Certified bond orders and charges of 1,5-naphthyridine in the Hubbard model

The molecule is C₈H₆N₂, with the SMILES c1cnc2cccnc2c1. Its 10 heavy atoms, numbered in that order, have one π orbital each, and the 11 bonds are 1–2–…–10, 1–10 and 4–9. The Hamiltonian is H = −t Σ hᵢⱼ + Σ εᵢnᵢ + U Σ nᵢ↑nᵢ↓, where hᵢⱼ = Σσ (c†ᵢσ cⱼσ + h.c.) hops along a bond. Here t = 1 and U = 4, so energies are in units of t. The site energy εᵢ is −0.5 on nitrogens 3 and 8, and 0 elsewhere.

Consider the lowest state of this finite lattice model with 10 π electrons and total spin S = Sᶻ = 0, or the equal mixture if there are several. We bound its expectation values of 12 local operators X, such as h₂₃, n₃, n₂↑n₂↓ and S₁·S₁₀. A bond's order is ⟨hᵢⱼ⟩/2.

Bounds are rounded outwards (lower ones down, upper ones up, after a tiny safety margin that can shift even round values). Ratios and percentages come from the printed numbers.

The Hückel levels are −2.410, −1.746, −1.430, −1, −0.807, 0.450, 1, 1.141, 1.577 and 2.226, so 10 free electrons close a shell below a gap of 1.257. Atom by atom, the frontier orbitals are (0.28, −0.21, −0.44, 0.07, 0.43, 0.28, −0.21, −0.44, 0.07, 0.43) at −0.807 and (0.25, 0.31, −0.39, 0.06, 0.43, −0.25, −0.31, 0.39, −0.06, −0.43) at 0.450. A Lanczos vector of spin 0 over 63,504 determinants shows that the lowest singlet has ⟨H⟩ ≤ −7.4061, against −6.1381 for the best determinant found, a correlation energy of 1.2680. So that singlet's ⟨X⟩ lies between the least and greatest values over all moments that obey its ceiling on ⟨H⟩, make ⟨A†B⟩ a positive semidefinite matrix, and have ⟨A†Z⟩ = 0 for Z = Σnᵢ − 10 and the total Sᶻ and S⁺. They are also invariant under spin rotations and the symmetry (1↔6, 2↔7, 3↔8, 4↔9, 5↔10). A and B run over 1, cᵢσ, nᵢ, nᵢ↑nᵢ↓, cᵢ↑cᵢ↓ and the spins Sᵢ and the families below, together with adjoints, spin-rotated images and i ↔ j.

level | added | moments | ⟨H⟩ ≥ | room under the ceiling | room/correlation energy | seconds for all X
1 | nᵢ↓cᵢ↑ on the 10 atoms | 250 | −8.3092 | 0.9031 | 71% | 3.4
2 | Sᶻᵢcⱼ↑ + S⁻ᵢcⱼ↓ on the 11 bonds | 534 | −7.8297 | 0.4236 | 33% | 11
3 | Sᶻᵢcₖ↑ + S⁻ᵢcₖ↓ on the 14 pairs i, k two bonds apart; nᵢcⱼ↑ on the 11 bonds | 1797 | −7.6726 | 0.2665 | 21% | 250
4 | stationarity conditions, ⟨[H, A†B]⟩ = 0, true of any eigenstate, for A and B of the form cᵢ↑ or nᵢ↓cᵢ↑ | 1858 | −7.6724 | 0.2663 | 21% | 280

Each end of each interval on ⟨X⟩ has its own verified certificate.

X | free electrons | level 1 | level 2 | level 3 | level 4 | symmetry-averaged trial state
h₁₂ | 1.211 | [0.14, 1.71] | [0.42, 1.51] | [0.524, 1.393] | [0.585, 1.329] | 0.949
h₁,₁₀ | 1.445 | [0.17, 1.74] | [0.51, 1.59] | [0.665, 1.520] | [0.717, 1.469] | 1.151
h₂₃ | 1.417 | [0.17, 1.74] | [0.51, 1.59] | [0.668, 1.521] | [0.720, 1.469] | 1.153
h₃₄ | 1.087 | [0.08, 1.64] | [0.36, 1.44] | [0.485, 1.335] | [0.553, 1.253] | 0.888
h₄₅ | 1.107 | [0.08, 1.64] | [0.35, 1.44] | [0.483, 1.332] | [0.551, 1.251] | 0.885
h₂₃ − h₄₅ | 0.310 | [−1.00, 1.24] | [−0.61, 0.95] | [−0.426, 0.816] | [−0.324, 0.722] | 0.268
n₂ | 0.899 | [0.67, 1.29] | [0.77, 1.19] | [0.817, 1.141] | [0.919, 1.041] | 0.979
n₃ | 1.205 | [0.75, 1.37] | [0.84, 1.27] | [0.888, 1.216] | [0.988, 1.119] | 1.049
n₂↑n₂↓ | 0.202 | [0.00, 0.33] | [0.01, 0.25] | [0.025, 0.211] | [0.047, 0.168] | 0.101
n₃↑n₃↓ | 0.363 | [0.00, 0.39] | [0.02, 0.31] | [0.039, 0.266] | [0.065, 0.220] | 0.137
S₁·S₁₀ | −0.196 | [−0.72, 0.72] | [−0.60, −0.06] | [−0.552, −0.138] | [−0.542, −0.149] | −0.385
S₃·S₄ | −0.111 | [−0.71, 0.71] | [−0.53, 0.04] | [−0.452, −0.018] | [−0.443, −0.024] | −0.221

Level 4 proves that the interaction lowers ⟨n₂↑n₂↓⟩. No level proves that bond 2–3 has a higher order than 4–5, that the interaction lowers ⟨S₁·S₁₀⟩, that atom 3 has a negative π charge or that atom 2 has a positive π charge, as in the trial state. Subtracting level 4's intervals of h₂₃ and h₄₅ would give [−0.531, 0.918], 1.39 times as wide as bounding the difference itself. Stationarity narrows the intervals by 3% for S₃·S₄ up to 62% for n₂.

A worse trial state raises the ceiling. At level 3 the interval for h₄₅ then grows like this:

ceiling raised by | room | interval | width/√room
0 | 0.2665 | [0.483, 1.332] | 1.6
0.3 | 0.5665 | [0.276, 1.503] | 1.6
0.8 | 1.0665 | [0.025, 1.682] | 1.6
4 | 4.2665 | [−0.983, 2.001] | 1.4

From the first row to the third, the width goes as the room to the power 0.48, near the ½ expected if the least energy at fixed ⟨X⟩ is quadratic in ⟨X⟩.